The 4fφ level of KF²⁷⁺ at R = 1 bohr

An electron in ℝ³ has H = −½Δ − 19/r_A − 9/r_B in atomic units, with A and B fixed 1 apart. In ξ = r_A+r_B and η = r_B−r_A, 4fφ has axial angular momentum m = 3, no node in ξ and no node in η. We enclose the 4fφ eigenvalue E.

Bounds are rounded outwards (lower ones down, upper ones up). Gaps and percentages come from the printed numbers, unless stated otherwise.

At R = 0 the level is the 4f state of charge 28, at −49/2. At large R, 4fφ becomes A's n = 4 parabolic state with n₁ = 0, n₂ = 0, at −361/32.

With E = −2p², 2r_Ar_B(H−E) splits into
X = −∂(ξ²−1)∂ + 9/(ξ²−1) + p²(ξ²−1) − 28ξ on ξ > 1 and Y = −∂(1−η²)∂ + 9/(1−η²) + p²(1−η²) − 10η on |η| < 1.
Let α be X's lowest eigenvalue, and β Y's lowest. Both grow with p, and they cancel at the p of 4fφ. So any p and λ with α ≥ λ ≥ −β prove E ≥ −2p², and the reverse inequalities prove the reverse.

For a lower bound take p = 3.1 and λ = −18, and put ν = 28/2p = 140/31 and x = 6.2(ξ−1). Expand in Laguerre functions, f = x^(3/2) e^(−x/2) Σ cₖLₖ⁽³⁾(x), whose squared norms go as the binomials C(k+3,3). X is the diagonal 12.4(k+2) − ν(ν−1) − 28, plus D†D with D = x d/dx + x/2 − 109/31, minus 27.9/(x+12.4). D†D is a sum of squares that link neighbouring k. The last term is −9/4 plus more squares, since f²x/(x+12.4) is the minimum of (f−d)² + xd²/12.4 over a second series d with coefficients dₖ. Dropping the squares that reach k ≥ 2 can only lower X + 18. It leaves a diagonal tail ≥ 21.4 and this form, exact in the proof and rounded here:
−3.329c₀² + 36.28c₁² + (2.016c₀ + 4c₁)² + 2.25(c₀ − d₀)² + 9(c₁ − d₁)² + 0.7258(d₀ − d₁)².
Gaussian elimination, here and below on the exact form, gives the pivots 2.98 (d₀), 1.28 (c₀), 9.31 (d₁), 7.33 (c₁). Each negative one counts an eigenvalue under λ, and with no negative pivot, α ≥ −18.

On series Σ (2l+1)uₗPₗ⁽³⁾(η) of associated Legendre functions, Y − 18 has the form Σ C(l+3,6)[(2l+1)(l²+l−28)uₗ² + 10(l+4)(uₗ−uₗ₊₁)² + 9.61(l+4)(l+5)(uₗ−uₗ₊₂)²/(2l+3)]. Dropping the squares that reach l ≥ 7 leaves a tail ≥ 28 and this symmetric 4×4 band matrix:
l | diagonal | to l+1 | to l+2 | pivot
3 | 17.80 | −70 | −59.80 | 17.8
4 | 566.3 | −560 | −440.3 | 291
5 | 3756 | −2520 | – | 1382
6 | 18248 | – | – | 7547
With no negative pivot, β ≥ 18 and E ≥ −2(3.1)² ≥ −19.22.

For an upper bound keep every square, but set the coefficients with k ≥ 2 or l ≥ 7 to zero, which can only raise α and β. At p = 3.05, λ = −18.5 and ν = 280/61, X + 18.5 gives
−3.829c₀² + 33.48c₁² + (2.090c₀ + 4c₁)² + 4(1.090c₁)² + 2.25(c₀ − d₀)² + 9(c₁ − d₁)² + 0.7377(d₀ − d₁)² + 3.689d₁²,
which is about −0.47 at (d₀, c₀, d₁, c₁) = (6, 8, 0, −1), so α < −18.5. Y − 18.5 gives Σ C(l+3,6)[(2l+1)(l²+l−28.5)uₗ² + 10(l+4)(uₗ−uₗ₊₁)² + 9.3025(l+4)(l+5)(uₗ−uₗ₊₂)²/(2l+3)], which is about −178 at (u₃, u₄, u₅, u₆) = (27, 5, 1, 0). So β < 18.5 and E < −18.60.

Keeping N Laguerre and L Legendre terms, and tuning p, gives these bounds on E. The spreads are the distances between the two bounds on α, and on β, at the true p.
N | L | α spread | β spread | lower | upper | gap/(−E) | time
0 | 0 | – | – | −38.8 | none | – | 6 ms
2 | 2 | 0.1 | 11 | −28.9 | −18.4 | 56% | 7 ms
2 | 4 | 0.1 | 0.4 | −19.01 | −18.71 | 1.6% | 5 ms
3 | 6 | 5×10⁻⁶ | 0.001 | −18.73826 | −18.73758 | 0.0036% | 6 ms
3 | 8 | 5×10⁻⁶ | 1×10⁻⁶ | −18.7376065 | −18.7376026 | 2.1×10⁻⁵% | 6 ms
4 | 10 | 3×10⁻⁸ | 8×10⁻¹⁰ | −18.737603521 | −18.737603504 | 9.1×10⁻⁸% | 6 ms
The first row, with no squares, solves 8p + 14/p − 196/p² = 28.25. With long cuts but one whole group of squares omitted, the bound is −26.0 without p²(1−η²) (39% too low), −24.0 without 10(1−η) (28% too low), −20.4 without D†D (8.9% too low) and −19.12 without the differences of the dₖ (2.0% too low).

Uncertified, the eigenfunctions of X and Y for 4fφ have ⟨ξ⟩ = 1.856, ⟨ξ²⟩ = 3.612, ⟨η⟩ = 0.331 and ⟨η²⟩ = 0.202. So ⟨1/r_A⟩ = 2(1.856 + 0.331)/(3.612 − 0.202) = 1.28, ⟨1/r_B⟩ = 2(1.856 − 0.331)/(3.612 − 0.202) = 0.894. Their unrounded values give ⟨−½Δ⟩ = 13.7 and, by the virial theorem, dE/dR = 5.1.

Going through the united atom's n = 4 shell, cuts that reach a gap of 0.01% before rounding give:
level | ξ, η nodes | p | N | L | E
4sσ | 3, 0 | 2.8 | 5 | 7 | [−16.033, −16.031]
4pσ | 2, 1 | 3.0 | 5 | 8 | [−17.748, −17.745]
4pπ | 2, 0 | 2.9 | 5 | 7 | [−16.708, −16.707]
4dσ | 1, 2 | 3.5 | 4 | 9 | [−24.821, −24.820]
4dπ | 1, 1 | 3.1 | 4 | 8 | [−19.351, −19.350]
4dδ | 1, 0 | 3.0 | 4 | 7 | [−17.621, −17.620]
4fσ | 0, 3 | 4.2 | 3 | 10 | [−34.589, −34.587]
4fπ | 0, 2 | 3.6 | 3 | 9 | [−26.253, −26.252]
4fδ | 0, 1 | 3.2 | 3 | 7 | [−20.998, −20.995]
4fφ | 0, 0 | 3.1 | 3 | 6 | [−18.739, −18.737]
This proves 4fσ < 4fπ < 4dσ < 4fδ < 4dπ < 4fφ < 4pσ < 4dδ < 4pπ < 4sσ.